Density-matrix conditions for bicyclo[3.1.0]hexatriene in the Pariser–Parr–Pople model

The molecule is C₆H₄, with the SMILES C1=CC2=CC2=C1. Its six carbons, numbered in that order, have one π orbital each, and the seven bonds are 1–2–3–4–5–6, 1–6 and 3–5. The Hamiltonian is H = −Σ tᵢⱼhᵢⱼ + U Σ nᵢ↑nᵢ↓ + Σ Vᵢⱼ(nᵢ − 1)(nⱼ − 1), where hᵢⱼ = Σσ (c†ᵢσ cⱼσ + h.c.) hops along a bond. The hopping tᵢⱼ is 2.2 eV on 3–5, and 2.4 eV on the other bonds, with U = 11.26 eV. The geometry is idealized as flat, with bonds of 1.4 Å and regular rings. The last sum has each pair of atoms once. At r Å apart, Vᵢⱼ is Ohno's form U/√(1 + (Ur/14.4)²) rounded to 0.01 eV, which at the shortest distances gives 7.59 eV at 1.40 Å, 5.54 eV at 2.265 Å and 4.70 eV at 2.785 Å.

We bound E₀, the lowest energy of this finite lattice model with six π electrons and any spin, by minimizing ⟨H⟩ under conditions that every two-electron density matrix obeys. The dual solutions are verified in interval arithmetic.

Bounds are rounded outwards (lower ones down, upper ones up). Gaps, gains and their percentages come from the printed numbers.

The Hückel levels are −5.745, −2.710, −1.540, 2.005, 3.740 and 4.250 eV, so six free electrons close a shell below a gap of 3.545 eV. The best determinant found gives E₀ ≤ −13.802 eV and a Lanczos vector of spin 0 over 400 determinants gives E₀ ≤ −14.505 eV, a correlation energy of 0.703 eV.

Averaged over spin rotations and the symmetry (2↔6, 3↔5), the one- and two-electron density matrices have 204 distinct entries, which fix ⟨H⟩ and are tied by ⟨Σnᵢ⟩ = 6 and ⟨c†c(Σnᵢ − 6)⟩ = 0. Condition D asks for ⟨A†A⟩ ≥ 0 for every combination A of products cc, which gives blocks of 21 singlet and 15 triplet pairs. Alone, it lets all 15 electron pairs take the ground state of two electrons with the one-body terms divided by 5, after the products of charges are expanded. That energy is at least −9.0164 eV for a singlet and −8.9118 eV for a triplet, so E₀ ≥ 94.23 + 15×(−9.0164) = −41.0160 eV. This puts 3.89 electrons in one orbital.

Q does the same for c†c†, and G for c†c less a constant, with 36 charge and 36 spin operators. T1 and T2 ask for ⟨A†A + AA†⟩ ≥ 0 with A made of ccc or of c†cc, in which three-electron terms cancel; T2 has 216 spin-½ and 90 spin-3/2 operators. Symmetry splits the blocks further.

conditions | largest block | seconds | E₀ ≥ | gap/correlation energy
DQ | 13 | 0.08 | −18.831 | 615%
DG | 20 | 0.2 | −14.682 | 25%
DQG | 20 | 0.2 | −14.640 | 19%
DQG + T1 | 36 | 0.5 | −14.531 | 3.7%
DQG + T2 terms within a bond | 25 | 0.3 | −14.640 | 19%
DQG + T2 terms on any two atoms | 52 | 0.4 | −14.604 | 14%
DQG + T1 + T2 | 112 | 2.5 | −14.518 | 1.8%

The optima found violate the missing conditions by these lowest eigenvalues, for A with a unit vector of coefficients over distinct products of spin orbitals.

optimum | Q (singlet, triplet) | G (charge, spin) | T1 (spin ½, 3/2) | T2 (spin ½, 3/2)
D | −1.8, −1.8 | −5.2, −7.8 | −2.0, −2.0 | −7.8, −7.8
DQ | imposed | −2.0, −1.2 | −0.50, −0.50 | −2.0, −1.2
DG | −0.023, −0.0011 | imposed | −0.022, −0.0066 | −0.029, −0.011
DQG | imposed | imposed | −0.0081, −0.0042 | −0.012, −0.0082
DQG + T1 | imposed | imposed | imposed | −0.0012, −0.00089

A most violated T2 operator at the DQG optimum has 1%, 32% and 67% of its weight on one, two and three atoms. Of the 0.122 eV that T1 and T2 gain together, T1 alone brings 89% and T2 within bonds 0%. Taking one block out of DQG lowers its unrounded bound (in eV) by 2.465 for G's charge block, 0.241 for G's spin block, 0.041 for Q's singlets, 0.034 for D's singlets and 0.005 for D's triplets, and by under 0.001 for Q's triplets. Some of the uncertified optimal moments compare with the symmetry-averaged trial state's as follows.

moment | DQ | DQG | all five | trial state
⟨n₁⟩ | 1.000 | 0.955 | 0.955 | 0.954
⟨n₂⟩ | 1.000 | 1.131 | 1.130 | 1.131
⟨n₃⟩ | 1.000 | 0.959 | 0.962 | 0.962
⟨n₄⟩ | 1.000 | 0.866 | 0.860 | 0.860
⟨n₁↑n₁↓⟩ | 0.000 | 0.170 | 0.179 | 0.179
⟨n₂↑n₂↓⟩ | 0.000 | 0.264 | 0.272 | 0.274
⟨n₃↑n₃↓⟩ | 0.000 | 0.177 | 0.191 | 0.192
⟨n₄↑n₄↓⟩ | 0.000 | 0.125 | 0.130 | 0.131
⟨h₁₂⟩ | 0.000 | 1.271 | 1.282 | 1.284
⟨h₂₃⟩ | 0.000 | 1.243 | 1.249 | 1.251
⟨h₃₄⟩ | 0.000 | 1.252 | 1.266 | 1.268
⟨h₃₅⟩ | 0.000 | 0.446 | 0.433 | 0.432
⟨S₁·S₂⟩ | 0.000 | −0.227 | −0.220 | −0.219
⟨S₂·S₃⟩ | 0.000 | −0.223 | −0.208 | −0.207
⟨S₃·S₄⟩ | 0.000 | −0.221 | −0.212 | −0.211
⟨S₃·S₅⟩ | 0.000 | 0.006 | 0.013 | 0.014
natural occupation 2 | 1.000 | 1.942 | 1.950 | 1.953
natural occupation 3 | 1.000 | 1.940 | 1.944 | 1.945
natural occupation 4 | 1.000 | 0.065 | 0.057 | 0.054
natural occupation 5 | 1.000 | 0.051 | 0.046 | 0.044

As the electron number N varies, the first three rungs give these lower bounds.

N | best determinant | trial spin | E₀ ≤ | DQ | DG | DQG | last gap/correlation energy
4 | −8.715 | 0 | −9.183 | −10.663 | −9.292 | −9.269 | 18%
5 | −14.971 | 1/2 | −15.511 | −17.943 | −15.775 | −15.709 | 37%
6 | −13.802 | 0 | −14.505 | −18.831 | −14.682 | −14.640 | 19%
7 | −3.503 | 1/2 | −4.047 | −6.469 | −4.475 | −4.241 | 36%
8 | 14.512 | 0 | 13.792 | 12.173 | 13.425 | 13.732 | 8.3%